Weighted clusters for the spin-1/2 J–Q model on the doubled simple cubic lattice, J = (1, 1), Q = 2

Spins 1/2 sit on the infinite doubled simple cubic lattice (two copies, or layers, joined site by site). Its 3D cell has two sites (A1, A2), and A1(1,0,0) is A1 shifted by (1,0,0) cells. Each cell's seven bonds form two symmetry classes:
class 1, J₁ = 1: A1–A1(1,0,0), A1–A1(0,1,0), A1–A1(0,0,1), A2–A2(1,0,0), A2–A2(0,1,0), A2–A2(0,0,1) (in a layer, making separate nets)
class 2, J₂ = 1: A1–A2 (rungs, making dimers)
H = Σ J Sᵢ·Sⱼ − Q Σ R counts each bond once, with Q = 2 and ħ = 1. Each cell has a term R on the rings A1–A1(0,0,1)–A2(0,0,1)–A2, A1–A1(0,1,0)–A2(0,1,0)–A2 and A1–A1(1,0,0)–A2(1,0,0)–A2. On a ring 1–2–3–4, R = Π₁₂Π₃₄ + Π₁₄Π₂₃, with the singlet projector Πᵢⱼ = 1/4 − Sᵢ·Sⱼ. Bound the ground-state energy per site, e.

Bounds are rounded outwards (lower ones down, upper ones up). Gaps and percentages come from the printed numbers.

Let c₁, c₂ be the means of ⟨S·S⟩ over each class and r that of ⟨R⟩ over the rings. Then e = 3c₁ + 0.5 c₂ − 3r. One bond has S·S = −3/4, 1/4 at total spin 0, 1, with levels −0.75, 0.25. R lies between 0 and 3/2. Term by term, e ≥ −(7/2) × 0.75 − (3/2) × 3 = −7.1250.

Any state bounds e from above. These repeat a unit along the given cell vectors, perhaps with commuting or disjoint gates on top, so that interval arithmetic can evaluate them on the infinite lattice.
optimized unit | repeated by | e ≤
four unentangled spins | (1,1,0) (1,0,1) (0,1,1) | −2.375 + 10⁻⁶
one 16-site cluster | (2,0,0) (0,2,0) (0,0,2) | −4.2077
one 16-site cluster joined by four 3-site and two 2-site gates | (2,0,0) (0,2,0) (0,0,2) | −4.2077

For Anderson's cluster bound, spread one cell's total couplings, 6 for c₁, 1 for c₂ and −6 for r, over the matching terms in a cluster, to make an operator W. Averaged over its symmetry copies, ⟨W⟩ = 2e in the ground state, so e ≥ λ/2 for its lowest eigenvalue λ. The weights can be tuned, and other terms added with weights that cancel over equivalent places, since neither changes that average. These are six of 36 clusters tried with tuned weights, each the best trade-off of bound and simplicity in its size range, except IV, picked as a weaker contrast:
I, a square with two of its 20 neighbours: A1, A2, A2(1,0,0), A1(1,0,0), A1(−1,0,0), A2(−1,0,0)
II, A1 with six of its seven neighbours and one further site: A1, A1(−1,0,0), A2, A2(−1,0,0), A1(0,1,0), A1(0,−1,0), A1(0,0,1), A1(0,0,−1)
III, a class-2 bond with nine of its twelve neighbours: A1, A2, A1(−1,0,0), A1(0,1,0), A1(0,−1,0), A1(0,0,1), A1(0,0,−1), A2(0,1,0), A2(0,−1,0), A2(0,0,1), A2(0,0,−1)
IV, a square with four of its 20 neighbours and four further sites: A1, A2, A2(1,0,0), A1(1,0,0), A1(−1,0,0), A2(−1,0,0), A1(2,0,0), A2(2,0,0), A1(−2,0,0), A2(−2,0,0), A1(3,0,0), A2(3,0,0)
V, a class-2 bond with eleven of its twelve neighbours: A1, A2, A1(−1,0,0), A2(−1,0,0), A1(1,0,0), A1(0,1,0), A1(0,−1,0), A1(0,0,1), A1(0,0,−1), A2(0,1,0), A2(0,−1,0), A2(0,0,1), A2(0,0,−1)
VI, a class-2 bond with its twelve neighbours: A1, A2, A1(1,0,0), A1(−1,0,0), A1(0,1,0), A1(0,−1,0), A1(0,0,1), A1(0,0,−1), A2(1,0,0), A2(−1,0,0), A2(0,1,0), A2(0,−1,0), A2(0,0,1), A2(0,0,−1)

The table has certified lower bounds on e, with the number of free weights in brackets. The gap is from a row's best bound to the best trial state's energy, relative to 3.8327, that state's depth below the infinite-temperature energy −0.375.
cluster | sites | bonds by class | equal weights | tuned weights | added pair terms | added four-site terms | gap | seconds
I | 6 | 4+3 | −5.1777 | −4.8664 (1) | none free | none free | 17% | 0.1
II | 8 | 6+2 | −5.3402 | −4.5029 (3) | −4.4256 (6) | −4.4237 (15) | 5.6% | 0.4
III | 11 | 9+5 | −4.5722 | −4.3821 (3) | −4.3747 (9) | −4.3742 (95) | 4.3% | 1
IV | 12 | 10+6 | −4.9746 | −4.8018 (6) | −4.8014 (12) | not run | 15% | 0.6
V | 13 | 11+6 | −4.4852 | −4.3348 (7) | −4.3282 (21) | not run | 3.1% | 1
VI | 14 | 12+7 | −4.4487 | −4.3281 (1) | none free | not run | 3.1% | 1
On VI, tuned weights close 50% of the gap from −4.4487 and added pair terms none. The 11 sites of III beat the 12 of IV by 0.4272.

Number the sites of VI from 1 to 14. Each row's terms share its weight evenly.
for | terms | equal weight | mean in a ground state of that W | tuned weight
c₁ | 1–3, 1–4, 1–5, 1–6, 1–7, 1–8, 2–9, 2–10, 2–11, 2–12, 2–13, 2–14 | 6 | −0.112 | 6
c₂ | 1–2 | 1/7 | −0.665 | 6.6
c₂ | 3–9, 4–10, 5–11, 6–12, 7–13, 8–14 | 6/7 | −0.733 | −5.6
r | 1–3–9–2, 1–5–11–2, 1–7–13–2, 4–1–2–10, 6–1–2–12, 8–1–2–14 | −6 | 1.250 | −6
Equal weights let c₂ be −0.733 on 3–9 but −0.665 on the equivalent 1–2. Tuning gives these two terms the weights −0.93 and 6.6, and both means become −0.713 in a mixture of the tuned W's lowest states. For total Sᶻ = 0, 1, 2, 3, 4, W's lowest levels are −8.6561, −8.4693, −8.2483, −7.9855, −7.6636, and no other sector goes below the least of them. With these rounded weights, interval Cholesky factorization proves W ≥ −8.6561, so e ≥ −4.3281.

So −4.3281 ≤ e ≤ −4.2077, which is 1.8327 to 1.9531 below the unentangled state's −2.375. Diagonalizing 20 sites with periods (2,−1,0) (1,2,0) (1,0,2) gives an uncertified −4.2743.
uncertified mean | optimum of cluster VI | best trial state | difference × coefficient in e
c₁ | −0.0846 | −0.0285 | 0.1683
c₂ | −0.7129 | −0.7379 | −0.0125
r | 1.2392 | 1.2511 | −0.0357
The last column adds up to 0.1201, which differs from cluster VI's gap of 0.1204 owing to rounding.

Retuning cluster V, without added terms, at other values of Q gives these bounds, beside its uncertified means:
Q | e ≥ | c₁ | c₂ | r
0.5 | −1.7248 | −0.25 | −0.51 | 0.94
1 | −2.5215 | −0.16 | −0.64 | 1.15
1.5 | −3.4129 | −0.11 | −0.69 | 1.22
2.5 | −5.2683 | −0.07 | −0.72 | 1.25
3 | −6.2074 | −0.07 | −0.73 | 1.25
4 | −8.0934 | −0.06 | −0.73 | 1.26
Used as a trial state at another Q, the original ground state has energy e + (−1.5 r)(Q − 2), which can't be below that row's bound. Since e ≤ −4.2077, Q = 4 gives r ≤ (−8.0934 + 4.2077)/(−3) ≤ 1.296 and Q = 1 gives r ≥ (−2.5215 + 4.2077)/1.5 ≥ 1.124.